Delsarte–Yudin and Cohn–Woo three-point bounds for 24 particles on the sphere S³ with the Yukawa repulsion exp(−1.5r)/r

N = 24 classical particles lie on the unit sphere in ℝ⁴, and r is the chord between two. The energy E sums exp(−1.5r)/r over all 276 pairs, and E₀ is its minimum.

Bounds are rounded outwards (lower ones down, upper ones up). The percentages that pairs and triples leave or close come from the printed bounds.

Write exp(−1.5r)/r as f(t), with t = x·y = 1 − r²/2. The zonal polynomials of S³ are P₁ = t, P₂ = (4t² − 1)/3, P₃ = 2t³ − t, P₄ = (16t⁴ − 12t² + 1)/5, P₅ = (16t⁵ − 16t³ + 3t)/3, P₆ = (64t⁶ − 80t⁴ + 24t² − 1)/7, … By the addition theorem, each structure factor S_k = 1 + (1/12) Σ_pairs P_k(t) is a sum of squares. For h = Σ c_k P_k,
E = 288 c₀ − 12 h(1) + Σ_pairs (f − h) + 12 Σ_(k≥1) c_k S_k,
so E₀ ≥ 288 c₀ − 12 h(1) if h ≤ f and c₁, c₂, … ≥ 0.

Where should h touch f? The uniform moments are ⟨t^j⟩ = 0, 1/4, 0, 1/8, 0, 5/64, … If S₁ to S_m vanished, a particle's 23 partners would have Σ t^j = 24⟨t^j⟩ − 1 = −1, 5, −1, 2, −1, 7/8, … up to j = m. Rule m, the Gauss or Radau quadrature for these sums, puts w partners at each root t of a polynomial. As f's derivatives are nonnegative, its Hermite interpolant there is an h ≤ f. Each has c_k ≥ 0, and proves E₀ ≥ 12 Σ w f. The last column is the rule's own 1 + Σ w P_(m+1)(t), which no real configuration can make negative. All entries are calculated from the unrounded t and w.
m | polynomial | t (w) | f(t) | lower bound | S_(m+1)
1 | 23t + 1 | −1/23 (23) | 0.07928 | 21.8 | −6.6
2 | (t + 1)(11t − 2) | −1 (4.38), 2/11 (18.62) | 0.02489, 0.1147 | 26.94 | −6.5
3 | 19t² + 3t − 4 | −0.545 (10.62), 0.387 (12.38) | 0.04075, 0.1714 | 30.65 | −2.5
4 | (t + 1)(12t² − t − 2) | −1 (1.36), −0.369 (11.47), 0.452 (10.16) | 0.02489, 0.05053, 0.1987 | 31.592 | −1.3
5 | 10t³ + 6t² − 3t − 1 | −0.817 (3.32), −0.258 (10.42), 0.475 (9.26) | 0.03005, 0.05842, 0.2098 | 31.817 | 2.1
At m = 6, the rule has a root outside (−1, 1). Rule 5 has S₇ = 3.8, S₈ = −0.58, S₉ = −0.49, S₁₀ = 1.5, S₁₁ = 0.88. Imposing S_k ≥ 0 up to k = 20 gives 31.838.

For an explicit h of degree 5, round the nodes to −0.8, −0.8, −0.3, −0.3, 0.5, 0.5 (doubled where h is tangent). Calculated unrounded and shown to 5 decimals, f's divided differences are
order 0: 0.03061, 0.03061, 0.05522, 0.05522, 0.22313, 0.22313
order 1: 0.0327, 0.04923, 0.07261, 0.20989, 0.55783
order 2: 0.03305, 0.04676, 0.1716, 0.43492
order 3: 0.02743, 0.09603, 0.32915
order 4: 0.05277, 0.17933
order 5: 0.09735
h = 0.03061 + 0.0327(t + 0.8) + 0.03305(t + 0.8)² + 0.02743(t + 0.8)²(t + 0.3) + 0.05277(t + 0.8)²(t + 0.3)² + 0.09735(t + 0.8)²(t + 0.3)²(t − 0.5)
= 0.08342 + 0.12407t + 0.14348t² + 0.20096t³ + 0.21827t⁴ + 0.09735t⁵
= 0.14658 + 0.25497 P₁ + 0.23039 P₂ + 0.14915 P₃ + 0.06821 P₄ + 0.01825 P₅.
Here f − h = (t + 0.8)²(t + 0.3)²(t − 0.5)² f⁽⁶⁾(ξ)/720 ≥ 0, h(1) = 0.86755 and E₀ ≥ 31.80.

Could real particles follow rule 5? Call its shells A, B, C. The polynomials ℓ_a = Σ ℓ_ak P_k that are 1 on shell a and 0 on the others are 0.1765 − 0.3005 P₁ + 1.0368 P₂, 0.337 − 0.835 P₁ − 1.8291 P₂, 0.4865 + 1.1355 P₁ + 0.7922 P₂. Sums of their products would be uniform averages, so a pair in shell c, at t, would carry 24 Σ ℓ_ak ℓ_bk P_k(t)/n_k − ℓ_a(1)δ_bc − ℓ_b(1)δ_ac triangles with the other sides a and b, where n_k = 1, 4, 9 counts harmonics. The table uses the unrounded t and ℓ, and takes each triangle on one of its sides.
ab on c | Gram determinant | count
AA on A | −2.096 | 0.077
AB on A | −0.747 | −0.295
AC on A | 0.073 | 2.54
BB on A | 0.091 | 4.28
BC on A | 0.24 | 6.431
CC on A | −0.488 | 0.29
BB on B | 0.767 | 4.118
BC on B | 0.705 | 3.933
CC on B | 0.366 | 3.278
CC on C | 0.538 | 4.471
The count is negative for AB on A. The count is positive, although a negative determinant forbids the triangle, for AA on A and CC on A.

For three distinct particles x, y, z let u = x·y, v = x·z, p = y·z − uv and q = (1 − u²)(1 − v²). The zonal polynomials of the azimuths about x become Q₀ = 1, Q₁ = p, Q₂ = (3p² − q)/2, Q₃ = (5p³ − 3pq)/2, Q₄ = (35p⁴ − 30p²q + 3q²)/8, Q₅ = (63p⁵ − 70p³q + 15pq²)/8, … Averaged over triples, M_k[i, j] = 22⟨u^i v^j Q_k⟩ + ⟨u^(i+j) (1 − u²)^k⟩ is positive semidefinite, by the same addition theorem, and the Gram determinant requires q ≥ p². A semidefinite program adds this up to total degree D, and interval arithmetic verifies its bound.
D | moments | nearest shells t (w) with w > 0.06, uncertified | lower bound | seconds
10 | 66 | …, −0.88 (1.9), −0.5 (4.5), −0.17 (7.5), 0.48 (8.3), 0.54 (0.7) | 31.8577 | 0.5
12 | 101 | …, −0.55 (3.5), −0.22 (7.8), 0.07 (0.9), 0.46 (6.5), 0.53 (2.4) | 31.8907 | 1.2
14 | 146 | …, −0.35 (4.5), −0.13 (5), 0.35 (1.6), 0.49 (7.5), 0.65 (0.1) | 31.9042 | 7.0
16 | 203 | …, −0.49 (4.1), −0.23 (5.8), −0.02 (1.9), 0.44 (5.1), 0.53 (3.9) | 31.9209 | 50

The best of 1000 numerical descents has, numerically, the same distances around every particle. Its pairs lie at t = −1 (×12), −1/2 (×96), 0 (×72), 1/2 (×96), where f = 0.02489, 0.04296, 0.08476, 0.2231. Its verified energy gives 31.9209 ≤ E₀ ≤ 31.9468. Random positions average 51.18, so the correlation energy (the amount that the upper bound saves) is 19.23. Pairs alone leave 0.57% of the correlation energy. Triples close 18.1% of that at D = 10, 48.4% at D = 12, 60.8% at D = 14 and 76.2% at D = 16, leaving 0.13%.

At D = 12 the gain over pairs (uncertified) falls to 92% without M₀, 3% without M₁, 42% without M₂, 64% without M₃ and 89% without M₄. It stays above 95% without any one of q ≥ p² and M₅. These tests don't cover the other constraints. At D = 16, S₁ to S₉ are 0, 0.0011, 0, 0.0043, 0.066, 2.6, 2.3, 0.47, 0.20 in the relaxed optimum (where 0 means under 10⁻⁴) and 0, 0, 0, 0, 0, 3.4, 0, 2.7, 0 in the trial. On the trial, the certificate's slack comes from M₄ (34%), penalized triangles (33%), M₀ (18%), M₆ (15%) and smaller terms (under 1%). No pair's slack can exceed the gap, so interval bounds on it show that a ground state has every r ≥ 0.43.